Zero-point energy of ⁷Li²⁰⁵Tl from local energies

The ¹Σ⁺ state of ⁷Li²⁰⁵Tl, not rotating, is modelled in cm⁻¹ on the whole line by

H = −1.551 d²/dx² + V, V = 9920y² + 800y⁴, y = 1 − e⁻ˣ < 1.

Here x = 0.79(r − 3.017) for a bond length r in Å, and the reduced mass 6.7838 u gives the kinetic coefficient K = 1.551. V was fitted to CCSD(T)/def2-TZVPP energies from 2.52 to 3.83 Å (rms error 0.8 cm⁻¹ about its unrounded minimum) and made to keep a single well outside that range; the rounded numbers define H.

Enclose the lowest eigenvalue E₀, and test the spectroscopic formulas for ⁷Li²⁰⁵Tl against it. All claims are about this model, not about experiment.

Bounds, including any figure marked "at least", are rounded outwards (lower ones down, upper ones up). Slacks and percentages come from the printed numbers.

Expanding, V = 9920(x² − x³ + 0.664x⁴ + …). Perturbation theory then gives levels Y₀₀ + ωₑ(v + ½) − ωₑxₑ(v + ½)², with ωₑ = 2√(1.551·9920) = 248.079987, ωₑxₑ = 1.363379 and Dunham's constant Y₀₀ = 0.046905.

A Morse curve D(y − η)² has levels (2v + 1)√(KD)(1 − η) − K(v + ½)². With D = 9930 and η = 0, V minus that curve is about −10y² + 800y⁴, which is at least −0.032 (lowest at y = 0.079). So

E₀ ≥ √(1.551·9930) − 1.551/4 − 0.032 ≥ 123.682.

For A = d/dx + W(y), H = K A†A + U with U = V − KW² + K(1 − y)dW/dy, so E₀ ≥ min U. A linear W repeats the Morse comparison. A term wy² in W keeps U bounded below for |w| < √(800/1.551) = 22.7. Take

W = −0.5 + 80.01y,
U ≈ 123.7078 − 8.882y² + 800y⁴.

U has minima 123.6831 at y = −0.075 and 123.6831 at y = 0.075, so E₀ ≥ 123.683. That is no real gain over the Morse bound. It is still 0.062 under the best upper bound below, 123.7454972. In an uncertified grid solution the discarded K⟨A†A⟩ accounts for 9.5×10⁻⁵ cm⁻¹, and the rest is the mean of U above the bound.

From above, take φ = exp(−79.6x − 80.1e⁻ˣ). Integrating by parts, 160.2⟨yⁿ⁺¹⟩ = (1 − n)⟨yⁿ⟩ + n⟨yⁿ⁻¹⟩, so ⟨y⟩ = 0.006242, ⟨y²⟩ = 0.00624219725, ⟨y³⟩ = 3.897×10⁻⁵ and ⟨y⁴⟩ = 0.000116409. The kinetic energy is 1.551·79.6/2, and

E₀ ≤ ⟨H⟩ ≈ 61.7298000 + 61.9225968 + 0.0931269, at most 123.745524.

The local energy Hφ/φ ≈ 123.847 − 31.23y² + 800y⁴ has variance σ² = 0.026388. Also V ≥ 9950y² − 0.3, which puts E₁ above 368.8. Temple's inequality, E₀ ≥ ⟨H⟩ − σ²/(E₁ − ⟨H⟩), then lowers ⟨H⟩ by 0.026388/(368.8 − 123.745524) ≈ 0.0001077, to E₀ ≥ 123.745415.

Now multiply φ by a polynomial F(y). Any positive ψ gives Barta's bound E₀ ≥ min Hψ/ψ, which is the factorization with W = −ψ′/ψ; a linear program chooses F for it. Temple's bound uses the F of lowest energy (Ritz's). Each slack is the distance below 123.7454972, relative to the anharmonic shift |E₀ − ωₑ/2| = 0.294.

degree ≤ | Barta | slack | Temple | slack | Ritz (upper) | time
0 | 123.54 | 70% | 123.745415 | 0.028% | 123.745524 | 100 ms
2 | 123.680 | 22% | 123.745415 | 0.028% | 123.745522 | 400 ms
4 | 123.685 | 21% | 123.7454949 | 0.00078% | 123.7454977 | 500 ms
6 | 123.7437 | 0.61% | 123.7454971 | 3.4×10⁻⁵% | 123.7454972 | 700 ms
8 | 123.745399 | 0.033% | 123.7454971 | 3.4×10⁻⁵% | 123.7454972 | 1.2 s

Barta's certificate for degree ≤ 4 is F = 1 + 0.0004y + 0.044y² + 0.049y³ + 0.007y⁴. Its local energy dips to 123.6853 at y = −0.081 and 123.6852 at y = 0.071, while φ has an rms width of 0.079 in y. Sturm's theorem shows that neither F nor (H − 123.685)(Fφ)/φ has a root with y ≤ 1.

No Barta bound in the table passes Temple's for φ alone. For ⁷Li²⁰⁵Tl the best enclosure is 123.7454971 ≤ E₀ ≤ 123.7454972 cm⁻¹. Hence ωₑ/2 = 124.040 is too high by at least 0.29, ωₑ/2 − ωₑxₑ/4 = 123.6991 is too low by at least 0.046 and ωₑ/2 − ωₑxₑ/4 + Y₀₀ = 123.746054 is too high by at least 0.00055.

Gaps and ratios use the printed bounds unless stated. Intermediate decimals and uncertified values are each rounded from full precision. The final lower bound is the table's at degree 6, and the worked certificates are lower rungs.